Two-electron density-matrix bounds for aniline (C₆H₇N), (12e, 11o)

The model geometry is Cs, with these bond lengths in Å: C1–N 1.38; C1–C2, C1–C6 1.40; C2–C3, C5–C6 1.38; C3–C4, C4–C5 1.39; N–H1, N–H2 1.01; C2–H3, C6–H7 1.08; C3–H4, C5–H6 1.08; C4–H5 1.08. Angles: C2–C1–N 121°, C3–C2–C1 120°, C4–C3–C2 120°, H1–N–C1 116°, H3–C2–C1 119°, H4–C3–C2 120°. Dihedrals: C3–C2–C1–N 176°, C4–C3–C2–C1 0°, C2–C1–N–H1 161°, H3–C2–C1–N −3°, H4–C3–C2–C1 180°, H5–C4–C3–C2 180°, C6–C1–N–H1 about 6°. H is the Coulomb Hamiltonian of 12 electrons in the 11 natural orbitals of a ¹A′ CASSCF/6-31G solution, with 19 inner orbitals (12 a′, 7 a″) kept full. This finite model is defined by its integrals in double precision, and its lower bounds say nothing about the continuum.

Orbitals (Cs labels; main atomic weights):
1 (a′): mixed; N 2p 70%, C1 2s 12%
2 (a′): σ(C2–H3, C6–H7); H3/H7 1s 43%, C2/C6 2p 39%
3 (a″): σ(C2–H3, C6–H7); H3/H7 1s 46%, C2/C6 2p 42%
4 (a′): π(C–C); C2/C6 2p 37%, C3/C5 2p 34%
5 (a″): π(C2–C3, C5–C6); C2/C6 2p 51%, C3/C5 2p 49%
6 (a′): π(C–C); C4 2p 37%, C1 2p 23%, C2/C6 2p 19%
7 (a′): π*(C–N, C–C); C4 2p 32%, C1 2p 30%, C3/C5 2p 20%
8 (a″): π*(C2–C3, C5–C6); C3/C5 2p 51%, C2/C6 2p 49%
9 (a′): π*(C–C); C2/C6 2p 34%, C3/C5 2p 30%, C1 2p 19%
10 (a′): σ*(C2–H3, C6–H7); H3/H7 1s 54%, C2/C6 2p 23%
11 (a″): σ*(C2–H3, C6–H7); H3/H7 1s 53%, C2/C6 2p 30%

The determinant Φ with occupations |22222200000⟩ lies at −285.5946 hartree. E is H's lowest singlet eigenvalue, in millihartree (mEh) from there, and −E will be called the correlation energy. How closely does each positivity condition bound E, and what does it forbid?

Energy bounds are rounded outwards (lower ones down, upper ones up). The gaps and percentages that follow come from the printed numbers, and are rounded down where marked ≥.

⟨H⟩ is linear in the one- and two-electron density matrices (the moments), so its minimum under conditions that every state obeys is a lower bound, here certified in interval arithmetic. The minimizing moments are called the optimum. With annihilators a, occupations n = a†a and their total N, ⟨B†B⟩ ≥ 0 for any linear combination B of monomials aa (D), a†a† (Q) or a†a (G). For aaa (T1) or a†aa (T2), the three-electron terms cancel in ⟨B†B + BB†⟩ ≥ 0. The moments are spin-invariant, and obey the sum rules ⟨X(N − 12)⟩ = ⟨XS_z⟩ = 0 for X = 1 or a†a. So the 12 electrons form 21 singlet and 45 triplet pairs, and the 10 holes 15 and 30. The 1,969 distinct moments fill blocks of these sizes.
operators | A′ | A″
D, Q, spin 0 | 38 | 28
D, Q, spin 1 | 27 | 28
G, spin 0 | 65 | 56
G, spin 1 | 65 | 56
T1, spin 1/2 | 224 | 216
T1, spin 3/2 | 77 | 88
T2, spin 1/2 | 679 | 652
T2, spin 3/2 | 301 | 304

H couples Φ by V = 96 mEh to a function with occupations |22221111000⟩ that lies Δ = 658 above it, so those two alone reach about Δ/2 − √(V² + Δ²/4) = −14. Full CI (30,632 ¹A′ functions) gives a state Ψ with the leading weights |22222200000⟩ 0.860, |22221111000⟩ 0.030, |22222020000⟩ 0.025, |22220202000⟩ 0.021, |22212110100⟩ 0.013, |22211201100⟩ 0.013 and occupations 1.998, 1.981, 1.981, 1.957, 1.900, 1.890, 0.109, 0.103, 0.043, 0.019, 0.019. Ψ proves E ≤ −116.510 and is numerically exact, so a lower bound's gap to that is its own slack. Among cheaper upper bounds, CISD (258 functions) gives −105.4, CISDT (1,762 functions) gives −106.8 and CISDTQ (6,824 functions) gives −116.10.

In the ladder, Pauli caps each spin orbital at one electron. An eigenvalue is the least value of a condition's mean square over B with coefficients of norm 1, and the last column has those below −10⁻⁵ of the next two conditions, at each optimum.
conditions | E ≥ | gap | gap over −E | seconds | eigenvalues
D | −10330 | 10213.49 | 8766% | 2.1 | Q −5.0, G −30
D+Pauli | −6243 | 6126.49 | 5258% | 2.3 | Q −1.0, G −10
DQ | −1858 | 1741.49 | 1495% | 2.6 | G −4.0, T1 −0.50
DG | −146.9 | 30.39 | 26% | 2.8 | Q −0.047, T1 −0.049
DQG | −137.2 | 20.69 | 18% | 3.2 | T1 −0.016, T2 −0.024
DQG+T1 | −122.45 | 5.94 | 5.1% | 7.3 | T2 −0.0033
DQG+T2 | −117.333 | 0.823 | 0.71% | 83 | T1 −0.00006
DQG+T1+T2 | −117.329 | 0.819 | 0.70% | 91 | –

D alone lets orbital 2 [σ(C2–H3, C6–H7)] hold 5.89 electrons, and Pauli closes 40% of the D gap.

The D+Pauli optimum violates Q, for example on orbital 1 [mixed]. For B = a†₁↑a†₁↓, B†B = (1−n₁↑)(1−n₁↓) = 1 − n₁↑ − n₁↓ + n₁↑n₁↓ has the mean 0.001 in Ψ, but −0.991 in that optimum. In all, Q closes 72% of the D+Pauli gap. Imposing this inequality alone gives E ≥ −5897, or 7.9% of the gain from Q.

The DQ optimum violates G, for example on orbitals 3 [σ(C2–H3, C6–H7)] and 8 [π*(C2–C3, C5–C6)]. For B = a†₃↑a₈↑, B†B = (1−n₃↑)n₈↑ = n₈↑ − n₃↑n₈↑ has the mean 0.001 in Ψ, but −1.440 in that optimum. In all, G closes 99% of the DQ gap. Imposing this inequality alone gains next to nothing. All of G on these 2 orbitals gains next to nothing.

The DG optimum violates Q, for example on orbitals 5 [π(C2–C3, C5–C6)], 6 [π(C–C)] and 8 [π*(C2–C3, C5–C6)]. Take B₁ = a†₈↑a†₈↓, B₂ = a†₆↑a†₆↓ and B₃ = a†₅↑a†₅↓.
rounded mean of | Ψ | DG
B₁†B₁ = (1−n₈↑)(1−n₈↓) = 1 − n₈↑ − n₈↓ + n₈↑n₈↓ | 0.924 | 0.926
B₂†B₂ = (1−n₆↑)(1−n₆↓) = 1 − n₆↑ − n₆↓ + n₆↑n₆↓ | 0.031 | 0.041
B₃†B₃ = (1−n₅↑)(1−n₅↓) = 1 − n₅↑ − n₅↓ + n₅↑n₅↓ | 0.026 | 0.024
B₁†B₂ = a₈↓a₈↑a†₆↑a†₆↓ = a†₆↑a†₆↓a₈↓a₈↑ | −0.033 | −0.081
B₁†B₃ = a₈↓a₈↑a†₅↑a†₅↓ = a†₅↑a†₅↓a₈↓a₈↑ | −0.146 | −0.154
B₂†B₃ = a₆↓a₆↑a†₅↑a†₅↓ = a†₅↑a†₅↓a₆↓a₆↑ | 0.010 | −0.008
For B = B₁ + 2B₂ + 4B₃, the last column gives ⟨B†B⟩ = 0.926 + 4×0.041 + 16×0.024 − 4×0.081 − 8×0.154 − 16×0.008 = −0.210, against 0.324 in Ψ. In all, Q closes 32% of the DG gap. Imposing this 3×3 block alone gains next to nothing. All of Q on these 3 orbitals gains next to nothing.

The DQG optimum violates T1, for example on orbitals 4 [π(C–C)], 5 [π(C2–C3, C5–C6)], 6 [π(C–C)], 7 [π*(C–N, C–C)] and 8 [π*(C2–C3, C5–C6)]. Take B₁ = a₆↑a₅↑a₄↑ and B₂ = a₈↑a₇↑a₄↑ (braces are anticommutators).
rounded mean of | Ψ | DQG
{B₁†, B₁} = n₄↑n₅↑n₆↑ + (1−n₄↑)(1−n₅↑)(1−n₆↑) = 1 − n₄↑ − n₅↑ − n₆↑ + n₄↑n₅↑ + n₄↑n₆↑ + n₅↑n₆↑ | 0.884 | 0.895
{B₂†, B₂} = n₄↑n₇↑n₈↑ + (1−n₄↑)(1−n₇↑)(1−n₈↑) | 0.014 | 0.004
{B₁†, B₂} = [n₄↑ + (1−n₄↑)]a†₅↑a†₆↑a₈↑a₇↑ = a†₅↑a†₆↑a₈↑a₇↑ | 0.074 | 0.093
In the last column the cross term's size exceeds the Cauchy–Schwarz limit √(0.895×0.004) = 0.060. For B = B₁ − 7B₂, ⟨B†B + BB†⟩ = 0.895 + 49×0.004 − 14×0.093 = −0.211, against 0.534 in Ψ. In all, T1 closes 71% of the DQG gap. Imposing this 2×2 block alone gains next to nothing. All of T1 on these 5 orbitals gives E ≥ −135.44, or 12% of the gain from T1.

The DQG optimum violates T2, for example on orbitals 4 [π(C–C)], 5 [π(C2–C3, C5–C6)] and 7 [π*(C–N, C–C)]. For B = a†₅↓a₇↑a₄↑, {B†, B} = n₄↑(1−n₅↓)n₇↑ + (1−n₄↑)n₅↓(1−n₇↑) = n₅↓ − n₄↑n₅↓ + n₄↑n₇↑ − n₅↓n₇↑ has the mean 0.009 in Ψ, but −0.007 in that optimum. In all, T2 closes 96% of the DQG gap. Imposing this inequality alone gains next to nothing. All of T2 on these 3 orbitals gives E ≥ −136.7, or 2.5% of the gain from T2.

T2 closes 86% of the DQG+T1 gap. Its eigenvalue −0.0033 at that optimum belongs to B = 0.35 a†₈↓a₉↓a₅↑ − 0.35 a†₇↓a₉↓a₆↑ + 0.28 a†₇↓a₉↑a₆↓ − 0.28 a†₈↓a₉↑a₅↓ − 0.21 a†₄↓a₆↓a₆↑ + …

The optima's moments, here and above, are uncertified. In this selection, n with no arrow counts both spins, and S is an orbital's spin.
rounded mean of | Ψ | DQG+T1+T2 | DQG+T1 | DQG | DQ
n₁ | 1.998 | 1.998 | 1.997 | 1.997 | 1.994
n₂ | 1.981 | 1.981 | 1.979 | 1.978 | 1.000
n₃ | 1.981 | 1.980 | 1.978 | 1.978 | 1.000
n₄ | 1.957 | 1.956 | 1.956 | 1.945 | 1.004
n₅ | 1.900 | 1.898 | 1.893 | 1.888 | 1.000
n₆ | 1.890 | 1.888 | 1.882 | 1.878 | 1.001
n₇ | 0.109 | 0.112 | 0.119 | 0.123 | 1.000
n₈ | 0.103 | 0.106 | 0.113 | 0.117 | 1.000
n₉ | 0.043 | 0.044 | 0.043 | 0.053 | 1.000
n₁₀, n₁₁ | 0.019 | 0.019 | 0.020 | 0.022 | 1.000
a†₇↑a†₇↓a₆↓a₆↑ | −0.160 | −0.161 | −0.164 | −0.162 | −0.660
a†₈↑a†₈↓a₅↓a₅↑ | −0.146 | −0.146 | −0.149 | −0.147 | −0.001
a†₁₁↑a†₁₁↓a₃↓a₃↑ | −0.046 | −0.046 | −0.046 | −0.051 | −0.001
S₆·S₈ | −0.022 | −0.022 | −0.024 | −0.028 | 0.000
S₅·S₇ | −0.022 | −0.022 | −0.024 | −0.028 | −0.003

So −117.329 ≤ E ≤ −116.510. CISD provably holds at least 105.4/137.2 ≥ 76.8% of the correlation energy by DQG, and 105.4/117.329 ≥ 89.8% by DQG+T1+T2.